Anticommuting sets for the XY model on a star with three arms

Each site has a spin ½ with Pauli matrices X, Y, Z, and a string is a product of these. Enclose the lowest eigenvalue E₀ of
  (a) H = X₁X₂ + X₁X₃ + X₁X₄ + 2Y₁Y₂ + 2Y₁Y₃ + 2Y₁Y₄
  (b) H = X₁X₂ + X₁X₃ + X₁X₄ + Y₁Y₂ + Y₁Y₃ + Y₁Y₄
  (c) H = −X₁X₂ − 2X₁X₃ − 2X₁X₄ − Y₁Y₂ − Y₁Y₃ − Y₁Y₄

Bounds are rounded outwards (lower ones down, upper ones up). Percentages come from the rounded numbers as printed.

(a) Giving each term its own lowest eigenvalue, E₀ ≥ −9. These terms anticommute:
  X₁X₂ with Y₁Y₃, Y₁Y₄
  X₁X₃ with Y₁Y₂, Y₁Y₄
  X₁X₄ with Y₁Y₂, Y₁Y₃
A sum Σ aP of mutually anticommuting strings squares to Σ a², so it is at least −√(Σ a²). Splitting the terms into such groups,
  X₁X₂ + 2Y₁Y₃ ≥ −√(1 + 4) = −√5
  2Y₁Y₂ + X₁X₄ ≥ −√(4 + 1) = −√5
  X₁X₃ + 2Y₁Y₄ ≥ −√(1 + 4) = −√5
and E₀ ≥ −3√5 ≥ −6.7083.

For an upper bound, start from the uniform mixture with Y₁Y₂ = Y₁Y₃ = Y₁Y₄ = −1. With c = cos θ and s = sin θ, U = exp(iθG/2) has U†PU = cP + i·sPG if P anticommutes with G. Apply U in turn for
  G = Z₁X₃Y₄, c₁ = 24/25, s₁ = 7/25
  G = Z₁X₂Y₃, c₂ = 24/25, s₂ = 7/25
  G = Z₁Y₃X₄, c₃ = 40/41, s₃ = 9/41
Only products of the fixed strings have nonzero means in the starting state, so ⟨X₁X₂⟩ = −s₂c₃ = −56/205, ⟨X₁X₃⟩ = −s₁ = −7/25, ⟨X₁X₄⟩ = −c₂s₃ = −216/1025, ⟨Y₁Y₂⟩ = −c₁c₃ = −192/205, ⟨Y₁Y₃⟩ = −c₂c₃ = −192/205, ⟨Y₁Y₄⟩ = −c₁c₂ = −576/625. This gives ⟨H⟩ = −56/205 − 7/25 − 216/1025 + 2·(−192/205) + 2·(−192/205) + 2·(−576/625) ≤ −6.3534.

Hence −6.7083 ≤ E₀ ≤ −6.3534, a gap of 5.6% of the trial energy's depth below the spectrum's mean (at 0). Numerically (uncertified) E₀ ≈ −6.4641, so the lower bound has 69% of the slack.

(b) Term by term, E₀ ≥ −6. Grouping the terms,
  X₁X₂ + Y₁Y₃ ≥ −√(1 + 1) = −√2
  Y₁Y₂ + X₁X₄ ≥ −√(1 + 1) = −√2
  X₁X₃ + Y₁Y₄ ≥ −√(1 + 1) = −√2
and E₀ ≥ −3√2 ≥ −4.2427.

For an upper bound, start from the uniform mixture with X₁X₂ = X₁X₃ = X₁X₄ = −1. Apply U in turn for
  G = Z₁X₃Y₄, c₁ = 15/17, s₁ = −8/17
  G = Z₁Y₃X₄, c₂ = 15/17, s₂ = −8/17
  G = Z₁Y₂X₄, c₃ = 12/13, s₃ = −5/13
Then ⟨X₁X₂⟩ = −c₁c₂ = −225/289, ⟨X₁X₃⟩ = −c₁c₃ = −180/221, ⟨X₁X₄⟩ = −c₂c₃ = −180/221, ⟨Y₁Y₂⟩ = c₂s₃ = −75/221, ⟨Y₁Y₃⟩ = s₂c₃ = −96/221, ⟨Y₁Y₄⟩ = s₁ = −8/17. This gives ⟨H⟩ = −225/289 − 180/221 − 180/221 − 75/221 − 96/221 − 8/17 ≤ −3.6518.

Hence −4.2427 ≤ E₀ ≤ −3.6518, a gap of 16% of the trial energy's depth below the spectrum's mean (at 0). Numerically E₀ ≈ −4.0000, so the upper bound has 59% of the slack.

(c) Term by term, E₀ ≥ −8. Grouping the terms,
  −X₁X₂ − Y₁Y₃ ≥ −√(1 + 1) = −√2
  −Y₁Y₂ − 2X₁X₄ ≥ −√(1 + 4) = −√5
  −2X₁X₃ − Y₁Y₄ ≥ −√(4 + 1) = −√5
and E₀ ≥ −√2 − 2√5 ≥ −5.8864.

Putting a = ⟨P⟩ gives Σ⟨P⟩² ≤ 1 on any such set. These inequalities can be added with weights, even where the sets overlap. The weighted sets
  4 × {X₁X₃, Y₁Y₂}
  1 × {X₁X₄, Y₁Y₂}
  5 × {X₁X₄, Y₁Y₃}
  3 × {X₁X₂, Y₁Y₄}
  2 × {X₁X₃, Y₁Y₄}
add up to 3⟨X₁X₂⟩² + 6⟨X₁X₃⟩² + 6⟨X₁X₄⟩² + 5⟨Y₁Y₂⟩² + 5⟨Y₁Y₃⟩² + 5⟨Y₁Y₄⟩² ≤ 15. By Cauchy–Schwarz, with each squared coupling divided by its coefficient in that sum,
  ⟨H⟩² ≤ 15·(1/3 + 4/6 + 4/6 + 1/5 + 1/5 + 1/5) = 34,
so E₀ ≥ −√34 ≥ −5.8310.

For an upper bound, start from the uniform mixture with X₁X₂ = X₁X₃ = X₁X₄ = 1. Apply U in turn for
  G = Z₁X₃Y₄, c₁ = 24/25, s₁ = −7/25
  G = Z₁Y₃X₄, c₂ = 24/25, s₂ = −7/25
  G = Z₁Y₂X₄, c₃ = 40/41, s₃ = −9/41
Then ⟨X₁X₂⟩ = c₁c₂ = 576/625, ⟨X₁X₃⟩ = c₁c₃ = 192/205, ⟨X₁X₄⟩ = c₂c₃ = 192/205, ⟨Y₁Y₂⟩ = −c₂s₃ = 216/1025, ⟨Y₁Y₃⟩ = −s₂c₃ = 56/205, ⟨Y₁Y₄⟩ = −s₁ = 7/25. This gives ⟨H⟩ = −576/625 − 2·(192/205) − 2·(192/205) − 216/1025 − 56/205 − 7/25 ≤ −5.4318.

Hence −5.8310 ≤ E₀ ≤ −5.4318, a gap of 7.3% of the trial energy's depth below the spectrum's mean (at 0). Numerically E₀ ≈ −5.5826, so the lower bound has 62% of the slack. In the numerical ground state the sets have Σ⟨P⟩² ≈ 0.90, 0.90, 0.95, 0.90, 0.95. Equality in the bound would need, among other things, ⟨Y₁Y₂⟩ ≈ 0.51, ⟨Y₁Y₃⟩ ≈ 0.51 and ⟨Y₁Y₄⟩ ≈ 0.51, where that state has 0.37, 0.44 and 0.44.